The curvature of the energy in N for hard-core bosons on a ring of eight sites

The bonds ⟨ij⟩ are 1–2, 1–8, 2–3, 3–4, 4–5, 5–6, 6–7, 7–8. N bosons, at most one to a site, have H = Σ [V nᵢnⱼ − t(bᵢ†bⱼ + bⱼ†bᵢ)]. With E(N) the lowest eigenvalue, is G = E(N + 1) + E(N − 1) − 2E(N) positive?
  (a) N = 2; t = 3; V = −4
  (b) N = 2; t = 1; V = 1
  (c) N = 2; t = 3; V = −2

Bounds are rounded outwards (lower ones down, upper ones up). Percentages come from the rounded numbers as printed.

(a) Take N = 1. No off-diagonal element is positive, so by Perron–Frobenius some ground state is nonnegative and has every symmetry. Up to the site permutations (1 2 3 4 5 6 7 8) and (1 3)(4 8)(5 7), the amplitudes (with their weights) are ψ₁ on 10000000 (8). The weight w counts the configurations that share an amplitude. H is symmetric for the squared norm Σ wψ², and ⟨H⟩ = Σ wψ(Hψ)/Σ wψ². On the amplitudes, H acts as
  (Hψ)₁ = −6ψ₁
So E(1) = −6.

Take N = 2. The amplitudes (with their weights) are ψ₁ on 11000000 (8), ψ₂ on 10100000 (8), ψ₃ on 10010000 (8), ψ₄ on 10001000 (4). Now
  (Hψ)₁ = −4ψ₁ − 6ψ₂
  (Hψ)₂ = −6ψ₁ − 6ψ₃
  (Hψ)₃ = −6ψ₂ − 6ψ₄
  (Hψ)₄ = −12ψ₃
For any positive ψ, the lowest level is a weighted average of the entry-by-entry ratios Hψ/ψ, as the overlap of ψ with that nonnegative ground state shows. So the least ratio is a lower bound (Barta), while ⟨H⟩ is an upper bound. ψ = (19, 24, 27, 28) gives Hψ = (−220, −276, −312, −324), with ratios of about −11.58, −11.5, −11.56, −11.57. The least gives E(2) ≥ −220/19 ≥ −11.5790, and ⟨H⟩ = (−33440 − 52992 − 67392 − 36288)/(2888 + 4608 + 5832 + 3136) ≤ −11.5471.

Take N = 3. The amplitudes (with their weights) are ψ₁ on 11100000 (8), ψ₂ on 11010000 (16), ψ₃ on 11001000 (16), ψ₄ on 10101000 (8), ψ₅ on 10100100 (8). Now
  (Hψ)₁ = −8ψ₁ − 6ψ₂
  (Hψ)₂ = −3ψ₁ − 7ψ₂ − 3ψ₃ − 3ψ₄
  (Hψ)₃ = −3ψ₂ − 7ψ₃ − 3ψ₄ − 3ψ₅
  (Hψ)₄ = −6ψ₂ − 6ψ₃ − 6ψ₅
  (Hψ)₅ = −6ψ₃ − 6ψ₄ − 6ψ₅
ψ = (16, 22, 25, 28, 30) gives Hψ = (−260, −361, −415, −462, −498), with ratios of about −16.25, −16.41, −16.6, −16.5, −16.6. The least gives E(3) ≥ −83/5 = −16.6, and ⟨H⟩ = (−33280 − 127072 − 166000 − 103488 − 119520)/(2048 + 7744 + 10000 + 6272 + 7200) = −545/33 ≤ −16.5151.

Hence G ≥ −16.6 − 6 − 2·(−11.5471) = 0.4942 and G ≤ −16.5151 − 6 − 2·(−11.579) = 0.6429, a range of 26% of the uncertified numerical value 0.578. So G > 0, and at any chemical potential μ strictly between −5.5471 and −5.0529, E − μN is lower at N = 2 than at 1 or 3.

(b) Take N = 1. Up to the site permutations (1 2 3 4 5 6 7 8) and (1 3)(4 8)(5 7), the amplitudes (with their weights) are ψ₁ on 10000000 (8). Now
  (Hψ)₁ = −2ψ₁
So E(1) = −2.

Take N = 2. The amplitudes (with their weights) are ψ₁ on 11000000 (8), ψ₂ on 10100000 (8), ψ₃ on 10010000 (8), ψ₄ on 10001000 (4). Now
  (Hψ)₁ = ψ₁ − 2ψ₂
  (Hψ)₂ = −2ψ₁ − 2ψ₃
  (Hψ)₃ = −2ψ₂ − 2ψ₄
  (Hψ)₄ = −4ψ₃
ψ = (10, 23, 32, 35) gives Hψ = (−36, −84, −116, −128), with ratios of about −3.6, −3.65, −3.625, −3.66. The least gives E(2) ≥ −128/35 ≥ −3.6572, and ⟨H⟩ = (−2880 − 15456 − 29696 − 17920)/(800 + 4232 + 8192 + 4900) ≤ −3.6389.

Take N = 3. The amplitudes (with their weights) are ψ₁ on 11100000 (8), ψ₂ on 11010000 (16), ψ₃ on 11001000 (16), ψ₄ on 10101000 (8), ψ₅ on 10100100 (8). Now
  (Hψ)₁ = 2ψ₁ − 2ψ₂
  (Hψ)₂ = −ψ₁ − ψ₃ − ψ₄
  (Hψ)₃ = −ψ₂ − ψ₄ − ψ₅
  (Hψ)₄ = −2ψ₂ − 2ψ₃ − 2ψ₅
  (Hψ)₅ = −2ψ₃ − 2ψ₄ − 2ψ₅
ψ = (4, 11, 16, 27, 34) gives Hψ = (−14, −47, −72, −122, −154), with ratios of about −3.5, −4.27, −4.5, −4.52, −4.53. The least gives E(3) ≥ −77/17 ≥ −4.5295, and ⟨H⟩ = (−448 − 8272 − 18432 − 26352 − 41888)/(128 + 1936 + 4096 + 5832 + 9248) ≤ −4.4911.

Hence G ≥ −4.5295 − 2 − 2·(−3.6389) = 0.7483 and G ≤ −4.4911 − 2 − 2·(−3.6572) = 0.8233, a range of 9.6% of the numerical value 0.784. So G > 0, and at any chemical potential μ strictly between −1.6389 and −0.8906, E − μN is lower at N = 2 than at 1 or 3.

(c) Take N = 1. Up to the site permutations (1 2 3 4 5 6 7 8) and (1 3)(4 8)(5 7), the amplitudes (with their weights) are ψ₁ on 10000000 (8). Now
  (Hψ)₁ = −6ψ₁
So E(1) = −6.

Take N = 2. The amplitudes (with their weights) are ψ₁ on 11000000 (8), ψ₂ on 10100000 (8), ψ₃ on 10010000 (8), ψ₄ on 10001000 (4). Now
  (Hψ)₁ = −2ψ₁ − 6ψ₂
  (Hψ)₂ = −6ψ₁ − 6ψ₃
  (Hψ)₃ = −6ψ₂ − 6ψ₄
  (Hψ)₄ = −12ψ₃
ψ = (17, 26, 32, 34) gives Hψ = (−190, −294, −360, −384), with ratios of about −11.18, −11.31, −11.25, −11.29. The least gives E(2) ≥ −147/13 ≥ −11.3077, and ⟨H⟩ = (−25840 − 61152 − 92160 − 52224)/(2312 + 5408 + 8192 + 4624) ≤ −11.2668.

Take N = 3. The amplitudes (with their weights) are ψ₁ on 11100000 (8), ψ₂ on 11010000 (16), ψ₃ on 11001000 (16), ψ₄ on 10101000 (8), ψ₅ on 10100100 (8). Now
  (Hψ)₁ = −4ψ₁ − 6ψ₂
  (Hψ)₂ = −3ψ₁ − 5ψ₂ − 3ψ₃ − 3ψ₄
  (Hψ)₃ = −3ψ₂ − 5ψ₃ − 3ψ₄ − 3ψ₅
  (Hψ)₄ = −6ψ₂ − 6ψ₃ − 6ψ₅
  (Hψ)₅ = −6ψ₃ − 6ψ₄ − 6ψ₅
ψ = (12, 21, 27, 34, 39) gives Hψ = (−174, −324, −417, −522, −600), with ratios of about −14.5, −15.43, −15.44, −15.35, −15.38. The least gives E(3) ≥ −139/9 ≥ −15.4445, and ⟨H⟩ = (−16704 − 108864 − 180144 − 141984 − 187200)/(1152 + 7056 + 11664 + 9248 + 12168) ≤ −15.3772.

Hence G ≥ −15.4445 − 6 − 2·(−11.2668) = 1.0891 and G ≤ −15.3772 − 6 − 2·(−11.3077) = 1.2382, a range of 13% of the numerical value 1.155. So G > 0, and at any chemical potential μ strictly between −5.2668 and −4.1777, E − μN is lower at N = 2 than at 1 or 3.